A quantum Hall bilayer at total filling 4/5 of graphene's N = 1 Landau level, with bare Coulomb repulsion

Spin-polarized electrons, half in each of two infinite planes, are confined to graphene's N = 1 Landau level, at total filling ν = 4/5, with no tunnelling. Lengths are in magnetic lengths ℓ, and energies in e²/ℓ. The pair potential is v(r) = 1/r, with transform v̂(k) = 2π/k. The level's form factor is F = 1 − (1/4)x, with x = k². Between the layers it is v_o = v(√(r² + d²)), for separations d = 0.5, 1.5 and 4. We bound ε, the least interaction energy per particle less the uniform mean field, in this projected model.

Bounds are rounded outwards: lower ones and their terms down, and upper ones (the trial states' energies) up. Gaps and percentages come from the printed numbers.

A particle has on average aₘ ≥ 0 partners of relative angular momentum m in its own layer, and bₘ ≥ 0 in the other. The guiding centres Rⱼ have three nonnegative structure factors s = ⟨|Σⱼσⱼ exp(ik·Rⱼ)|²⟩/N, averaged over angles. In s₊, σ = 1 and the mean density's peak is removed; in s₋, σ = ±1 by layer; and in sₓ, σ flips the layer. With [f] = ∫s f exp(−x/2) dx, x = k² and Laguerre's Lₘ(x),

aₘ = 4/5 − 2(−1)ᵐ + ([Lₘ]₊ + [Lₘ]₋)/2, bₘ = 4/5 + ([Lₘ]₊ − [Lₘ]₋)/2, [Lₘ]ₓ = (−1)ᵐ(2 − bₘ).

The last relation holds because swapping a pair's labels is, by the statistics, swapping its positions. Likewise aₘ = 0 for even m. With U_± = F²(v̂ ± v̂_o)/(8π), ε = ε₀ + ([U₊]₊ + [U₋]₋)/2, where ε₀ = −½∫(U₊ + U₋) exp(−x/2) dx = −0.4309, rounded down. Since s ≥ 0, any W ≤ U has [W] ≤ [U], and any Y ≥ 0 has [Y] ≥ 0. A certificate is a W whose moment the constraints bound from below. Interval arithmetic proves each inequality for all x > 0.

d = 0.5.
W₊ = 0.053295L₀ + 0.021725L₁ + 0.010585L₂ + 0.00055L₃ = 0.086155 − 0.044545x + 0.012235x²/2 − 0.00055x³/6 ≤ U₊
W₋ = 0.053075L₀ + 0.021745L₁ + 0.009955L₂ + 0.00061L₃ = 0.085385 − 0.043485x + 0.011785x²/2 − 0.00061x³/6 ≤ U₋
Y = 0.00007L₀ − 0.00002L₁ + 0.00002L₂ − 0.00006L₃ = 0.00001 + 0.00016x − 0.00016x²/2 + 0.00006x³/6 ≥ 0

x | 0.5 | 1 | 2 | 3 | 4 | 7 | 10 | 13.5
U₊ | 0.4608 | 0.2259 | 0.0660 | 0.0128 | 0 | 0.0673 | 0.2145 | 0.4449
W₊ | 0.0654 | 0.0476 | 0.0208 | 0.0051 | −0.00001 | 0.0427 | 0.1608 | 0.3742
U₋ | 0.0806 | 0.0553 | 0.0224 | 0.0052 | 0 | 0.0390 | 0.1413 | 0.3227
W₋ | 0.0651 | 0.0477 | 0.0212 | 0.0052 | −0.0008 | 0.0349 | 0.1381 | 0.3221
Y | 0.0001 | 0.0001 | 0.0001 | 0.00004 | 0.00001 | 0.0006 | 0.0036 | 0.0122

So [W₊]₊ + [W₋]₋ − [Y]ₓ = 0.16422 − 0.17231ν + 0.00029b₀ + 0.04347a₁ + 0.00065b₂ + 0.00116a₃, and ε ≥ −0.4309 + 0.0131 = −0.4178.

d = 1.5.
W₊ = 0.077L₀ + 0.03L₁ + 0.012L₂ − 0.0015L₄ = 0.1175 − 0.048x + 0.003x²/2 + 0.006x³/6 − 0.0015x⁴/24 ≤ U₊
W₋ = 0.076L₀ + 0.03L₁ + 0.012L₂ − 0.0015L₄ = 0.1165 − 0.048x + 0.003x²/2 + 0.006x³/6 − 0.0015x⁴/24 ≤ U₋

x | 0.5 | 1 | 2 | 2.9 | 3.2 | 9 | 9.1 | 9.9
U₊ | 0.3644 | 0.1720 | 0.0495 | 0.0120 | 0.0060 | 0.1317 | 0.1362 | 0.1744
W₊ | 0.0940 | 0.0719 | 0.0345 | 0.0109 | 0.0055 | 0.1259 | 0.1299 | 0.1592
U₋ | 0.1770 | 0.1092 | 0.0389 | 0.0102 | 0.0052 | 0.1288 | 0.1333 | 0.1713
W₋ | 0.0930 | 0.0709 | 0.0335 | 0.0099 | 0.0045 | 0.1249 | 0.1289 | 0.1582

So [W₊]₊ + [W₋]₋ = 0.228 − 0.235ν + 0.001b₀ + 0.06a₁, and ε ≥ −0.4309 + 0.0200 = −0.4109.

d = 4.
W₊ = 0.0816L₀ + 0.03225L₁ + 0.01275L₂ − 0.0013L₄ = 0.1253 − 0.05255x + 0.00495x²/2 + 0.0052x³/6 − 0.0013x⁴/24 ≤ U₊
W₋ = W₊ ≤ U₋

x | 0.5 | 1 | 1.8 | 2.9 | 3 | 4 | 9 | 9.1
U₊ | 0.2867 | 0.1432 | 0.0566 | 0.0111 | 0.0090 | 0 | 0.1302 | 0.1347
W₊ | 0.0997 | 0.0760 | 0.0432 | 0.0110 | 0.0089 | −0.0037 | 0.1292 | 0.1337
U₋ | 0.2547 | 0.1380 | 0.0561 | 0.0111 | 0.0090 | 0 | 0.1302 | 0.1347

So [W₊]₊ + [W₋]₋ = 0.2432 − 0.2506ν + 0.0645a₁, and ε ≥ −0.4309 + 0.0213 = −0.4096.

Upper bounds come from Hartree–Fock states. In a coherent one every electron is in the layers' even superposition, and in a staggered one each layer has its own shifted copy of the pattern.

State | d = 0.5 | d = 1.5 | d = 4
coherent uniform occupation | −0.305 | −0.260 | −0.217
coherent stripes | −0.347 (period 5.1) | −0.298 (period 5.2) | −0.248 (period 5.2)
coherent triangular Wigner crystal | −0.356 (of holes) | −0.307 (of holes) | −0.255 (of holes)
coherent triangular crystal of 2-particle bubbles | −0.336 (of holes) | −0.291 (of holes) | −0.243 (of holes)
staggered stripes | −0.339 (period 5.2) | −0.332 (period 4.3) | −0.331 (period 4.2)
staggered triangular Wigner crystal | −0.355 | −0.354 | −0.354
staggered square Wigner crystal | −0.354 | −0.352 | −0.352
staggered square crystal of 2-particle bubbles | −0.346 | −0.330 | −0.323

Optimized lower bounds follow, first from the pair constraints up to a given m, and last with one group of them left out.

Constraints | d = 0.5 | d = 1.5 | d = 4 | Time
s ≥ 0 alone | −0.431 | −0.431 | −0.431 | –
m ≤ 1 | −0.428 | −0.427 | −0.427 | 0.09 s
m ≤ 3 | −0.418 | −0.414 | −0.413 | 0.2 s
m ≤ 5 | −0.417 | −0.411 | −0.410 | 0.1 s
m ≤ 7 | −0.416 | −0.411 | −0.410 | 0.2 s
m ≤ 11 | −0.416 | −0.410 | −0.409 | 0.3 s
m ≤ 15 | −0.416 | −0.410 | −0.409 | 0.4 s
m ≤ 19 | −0.416 | −0.410 | −0.409 | 0.6 s
m ≤ 19 without the statistics' zeros | −0.417 | −0.413 | −0.413 | –
m ≤ 18 without aₘ ≥ 0 | −0.428 | −0.426 | −0.426 | –
m ≤ 19 without bₘ ≥ 0 | −0.417 | −0.410 | −0.409 | –
m ≤ 19 without sₓ ≥ 0 | −0.416 | −0.410 | −0.409 | –

With gaps relative to the best trial energy:
At d = 0.5, −0.416 ≤ ε ≤ −0.356 (17%).
At d = 1.5, −0.410 ≤ ε ≤ −0.354 (16%).
At d = 4, −0.409 ≤ ε ≤ −0.354 (16%).

The first amplitudes at the relaxations' optima are uncertified, and 0 means under 0.0005.

m | 0 | 1 | 2 | 3 | 4 | 5 | 6 | 7
pseudopotential Vₘ in a layer | 0.706 | 0.492 | 0.376 | 0.293 | 0.252 | 0.225 | 0.205 | 0.189
d = 0.5, Vₘ across | 0.573 | 0.432 | 0.345 | 0.286 | 0.249 | 0.223 | 0.203 | 0.188
d = 0.5, aₘ | 0 | 0 | 0 | 2.43 | 0 | 2.82 | 0 | 1.36
d = 0.5, bₘ | 0 | 2.41 | 0 | 2.01 | 0.17 | 0 | 0 | 0
d = 1.5, Vₘ across | 0.404 | 0.337 | 0.289 | 0.255 | 0.229 | 0.209 | 0.193 | 0.180
d = 1.5, aₘ | 0 | 0 | 0 | 2.06 | 0 | 4.31 | 0 | 0.02
d = 1.5, bₘ | 0 | 2.50 | 0.34 | 0.90 | 0.57 | 0 | 0.11 | 0.63
d = 4, Vₘ across | 0.218 | 0.202 | 0.189 | 0.178 | 0.169 | 0.161 | 0.153 | 0.147
d = 4, aₘ | 0 | 0 | 0 | 2.04 | 0 | 4.32 | 0 | 0.12
d = 4, bₘ | 0 | 2.30 | 1.29 | 0 | 0 | 0.24 | 0.60 | 0.77